Dicke model of 50 + 4 qubits

Qubits with Pauli matrices X, Y, Z form groups of N = 50 and 4, and Σₛ sums over group s. They couple to an untruncated mode through q = a + a† and yₛ = ΣₛXᵢ/√Nₛ. In units of a's quantum,
H = a†a + 0.75Σ₁Zᵢ + Σ₂Zᵢ + 0.5qy₁ + 0.25qy₂.
Enclose the ground energy E over all spin sectors, and ⟨q²⟩.

Bounds and percentage ranges are rounded outwards (lower ends down, upper ends up), and product states' energies are rounded up. Gaps and percentage errors come from the printed numbers.

With |A|² = A†A, a†a = |a − a†|²/4 + q²/4 − 1/2, so the commuting coordinates x = (q, y₁, y₂) have the potential xᵀKx/4, with K = [1, 1, 0.5; 1, 0, 0; 0.5, 0, 0]. The qubits' splittings are Δ = 1.5, 2. If each group were an oscillator (Holstein–Primakoff), the squared frequencies would be the eigenvalues of diag(1, 1.5, 2)(K + diag(0, 1.5, 2)), so z³ − 7.25z² + 13.25z − 1.875 = 0 and z ≈ 0.154, 2.89, 4.21. The unrounded roots estimate E as (Σ√z − 4.5)/2 − 41.5 ≈ −41.67821. A product state with ⟨X⟩ = 0, 0, and each mode in its best Gaussian state, gives E ≤ −41.5000. Ritz's method on 2480 permutation-symmetric states about it gives E ≤ −41.6753, a gain of C ≈ 0.175.

From below, subtract |A|²/4 for one operator A on each mode and each qubit, as if the ground state were a Gaussian in x.
For a: A = (a − a†) + 0.779q + 0.467y₁ + 0.188y₂. Its commutator leaves (0.779 − 1)/2 = −0.1105.
For a qubit of group 1: A = −icY + 1.23(X − y₁/√50) + (0.567q + 1.136y₁ − 0.032y₂)/√50. Its own X has the weight 1.23 + (1.136 − 1.23)/50 = 1.22812, so c = 1.5/1.22812 ≈ 1.22138 makes the commutator supply 0.75Z. In the sum over the group, Σ(X − y/√N)² = N − y² and its cross terms cancel, so the group costs 50(c² + 1.23²)/4 ≤ 37.5584.
For a qubit of group 2: A = −icY + 1.425(X − y₂/√4) + (0.262q − 0.036y₁ + 1.411y₂)/√4. Its own X has the weight 1.425 + (1.411 − 1.425)/4 = 1.4215, so c = 2/1.4215 ≈ 1.40696, and the cost is 4(c² + 1.425²)/4 ≤ 4.0102.
Let W's rows be the linear forms in x that end each A. What is left of K is
K + diag(0, 1.23², 1.425²) − WᵀW = [0.003026, 0.001527, 0.00201; 0.001527, 0.003019, −0.000648; 0.00201, −0.000648, 0.003336].
That is positive semidefinite, with the nonzero pivots 0.0030, 0.0022, 7.7e-4, so E ≥ −0.1105 − 37.5584 − 4.0102 = −41.6791.

With more digits, and with parts of W left out:
restriction | lower bound | gap/C | time
no x in the mode's A (adiabatic) | −42.001 | 1.9 | 10 ms
W diagonal | −42.711 | 5.9 | 10 ms
no q in the qubits' A | −41.921 | 1.4 | 20 ms
no y in the mode's A | −41.770 | 0.54 | 20 ms
no restriction | −41.6767 | 0.0080 | 10 ms
The oscillator estimate is too low by 0.86% to 1.7% of C.

Re-optimized squares give H + 0.01q² ≥ −41.6578 and H − 0.01q² ≥ −41.6974. Subtracting E ≤ −41.6753 and dividing shows 1.75 ≤ ⟨q²⟩ ≤ 2.21 in the ground state, where a's vacuum has 1.

With one thing changed, and C taken afresh in each row:
change | product state's ⟨X⟩ | its energy | oscillator estimate | E | gap/C
mode–qubit couplings × 0.25 | 0, 0 | −41.5000000 | −41.5076706 | [−41.5076703, −41.5076688] | 2.0e-4
× 0.5 | 0, 0 | −41.500000 | −41.532275 | [−41.532254, −41.532239] | 4.7e-4
× 0.75 | 0, 0 | −41.50000 | −41.58041 | [−41.58024, −41.58012] | 0.0015
× 1.5 | 0.816, 0.882 | −48.452 | unstable | [−48.726, −48.518] | 3.2
× 2 | 0.945, 0.967 | −71.793 | unstable | [−71.985, −71.815] | 7.7
each N × 4 | 0, 0 | −166.00000 | −166.17821 | [−166.17782, −166.17745] | 0.0021
each N × 20 | 0, 0 | −830.000000 | −830.178213 | [−830.178144, −830.178059] | 4.8e-4